The best shape of cluster for the infinite-U Hubbard model on the square lattice of staggered dimers at n = 1/3

Spin-½ electrons move on an infinite two-dimensional lattice with sites A and B in each cell, and the operators c are projected so that no site is doubly occupied. Each cell's bonds, with the far end's cell offset in brackets, are of three types:
  α (dimers): A–B, with t = 1
  β (between dimers): B–A(1,0), B–A(0,1), with t = 0.8
  γ (between dimers): B–A(1,1), with t = 0.8
Each site has four bonds.

  H = −Σ_bonds t T_ij,

with T_ij = Σ_σ (c†_iσ c_jσ + h.c.) and n_i = n_i↑ + n_i↓. There are n = 1/3 electrons per site, or 2/3 per cell, and e is the ground-state energy per site.

Which of these clusters of six sites gives the highest lower bound on e? Sites are named by position, so B10 is site B of cell (1,0).
  (a) B00 B01 A11 A12 B12 A23
  (b) A01 B01 A02 B10 A11 A21
  (c) A01 B01 A10 B10 A11 A12
  (d) A00 B00 A01 A10 A11 B11
  (e) B00 B01 A11 B11 A12 A22
  (f) A00 B00 A01 B01 A10 A11
  (g) B01 B10 A11 B11 A12 A21
  (h) B00 A01 B01 A11 B11 A12
  (i) B00 A01 B01 A10 B10 A11

Bounds are rounded outwards (lower ones down, upper ones up). Gaps come from the printed numbers.

Averaging a ground state over the lattice's symmetries keeps its energy and gives equivalent terms equal means. All sites are equivalent. So if a cluster operator h has the same total coefficient, for each type of term, as one cell of H − μ Σ n_i, then 2e − (2/3)μ = ⟨h⟩, which is at least the lowest level λ of h over all sectors of particle number and Sᶻ. Each bound has its own best μ, and a cluster's means refer to a mixture of the lowest states of h with the right density. A cell has one α bond, two β bonds and one γ bond, so with the sites numbered as listed, equal weights are:
cluster | bonds | shape | weight of a bond (α, β, γ) | of a site
(a) | α 45, β 23, γ 13 24 56 | path | 1, 2, 1/3 | 1/3
(b) | α 12, β 23 25 45, γ 46 | tree | 1, 2/3, 1 | 1/3
(c) | α 12 34, β 25 45, γ 26 | tree | 1/2, 1, 1 | 1/3
(d) | α 12 56, β 23 24, γ 25 | tree | 1/2, 1, 1 | 1/3
(e) | α 34, β 23 45, γ 13 25 46 | 4-ring, two dangling sites | 1, 1, 1/3 | 1/3
(f) | α 12 34, β 23 25 46, γ 26 | 4-ring, two dangling sites | 1/2, 2/3, 1 | 1/3
(g) | α 34, β 13 23 45 46, γ 15 26 | two 4-rings | 1, 1/2, 1/2 | 1/3
(h) | α 23 45, β 12 34 56, γ 14 36 | two 4-rings | 1/2, 2/3, 1/2 | 1/3
(i) | α 23 45, β 12 14 36 56, γ 16 | two 4-rings | 1/2, 1/2, 1 | 1/3

Upper bounds come from trial states. Uncorrelated sites, filled at random, have energy 0. A Fermi sea with one fixed spin direction on each site (a net spin of 0.17 per site) gives e ≤ −0.6410. Separate strips holding 7/8 of the bonds, in matrix-product states of bond dimension 120, give e ≤ −0.6620. A gap is the distance from a lower bound to −0.6620, relative to the energy 0.6620 gained over the uncorrelated sites.

Each bound is at its best μ. N lists the particle numbers in one optimal mixture, with uncertified probabilities.
cluster | equal weights | optimized weights | gap | N | seconds
(a) | −1.3358 | −1.0266 | 55% | 1 (0.013), 2 (0.974), 3 (0.013) | 0.2
(b) | −1.1004 | −0.9984 | 51% | 2 | 0.1
(c) | −1.0503 | −0.9543 | 44% | 1 (0.02), 2 (0.96), 3 (0.02) | 0.2
(d) | −0.9995 | −0.9231 | 39% | 2 | 0.1
(e) | −1.0634 | −0.9428 | 42% | 2 | 0.1
(f) | −0.9969 | −0.9229 | 39% | 2 | 0.1
(g) | −0.9732 | −0.9483 | 43% | 2 | <0.1
(h) | −0.9553 | −0.9391 | 42% | 2 | <0.1
(i) | −0.9599 | −0.9522 | 44% | 2 | <0.1

Cluster (f) is best after optimization, while with equal weights (h) is best. More bonds do not settle it: (g) has 7, against 6 in (f). Reweighting helps (a) most, by 0.3092.

The weights of (a), at μ = −2.33, round to
  h = −T_45 − 1.6 T_23 − 0.16 T_13 − 0.64 T_24 + 0.08 n_1 + 1.54 n_2 + 1.29 n_3 + 1.03 n_4 + 0.72 n_5.
With 0, 1, 2, … electrons the lowest levels are about 0.00, −0.501, −0.501, −0.499, −0.33, 1.50, 4.66. The proved minimum gives e ≥ [−0.5010 − 2.33 × 2/3]/2 ≥ −1.0272. A separate certificate, not shown, has less rounded coefficients, and its own minimum over all particle numbers gives −1.0266.

For (f), at μ = −1.55, h is the sum over rows of the coefficient times the average of the operators.
operators | equal share | mean at equal shares (uncertified) | optimized coefficient, rounded
T_ij on α bonds, total −1:
  T_12 | 1/2 | 0.48 | −0.94
  T_34 | 1/2 | 0.69 | −0.06
T_ij on β bonds, total −1.6:
  T_23 | 1/3 | 0.55 | −0.85
  T_25 | 1/3 | 0.51 | −0.79
  T_46 | 1/3 | 0.64 | 0.04
n_i, total 3.1:
  n_1 | 1/6 | 0.15 | 0.4
  n_2 | 1/6 | 0.49 | 1.71
  n_3 | 1/6 | 0.37 | 0.39
  n_4 | 1/6 | 0.43 | 0
  n_5 | 1/6 | 0.16 | 0.31
  n_6 | 1/6 | 0.39 | 0.29
The terms that leave no choice add −0.8 T_26.
The levels are about 0.00, −0.795, −0.812, −0.813, −0.33, 0.24, 3.10. The proved minimum gives e ≥ [−0.8126 − 1.55 × 2/3]/2 ≥ −0.9230. A separate certificate with less rounded coefficients gives −0.9229. Equal weights let ⟨n_2⟩ exceed ⟨n_1⟩ by 0.34, and the optimum brings both to about 0.33.

The gap 0.2609 of (f) splits among the terms of H by the difference of their uncertified means:
term | coefficient per site | mean in the bound | in the best trial state | part of the gap
T_ij on α bonds | −0.5 | 0.559 | 0.476 | 0.042
T_ij on β bonds | −0.8 | 0.532 | 0.326 | 0.165
T_ij on γ bonds | −0.4 | 0.543 | 0.408 | 0.054

Two shapes can share H, each adding its own λ. Pairing (f) with (d) gives −0.9228, and pairing it with (a), (b), (c), (e), (g), (h) or (i) gains nothing at this precision.

Result: −0.9228 ≤ e ≤ −0.6620, a gap of 39%. The lower bound comes from pairing (f) with (d), by a separate certificate that is not shown. The best mean-field energy found, −0.6410, is too high by 0.0210 to 0.2818.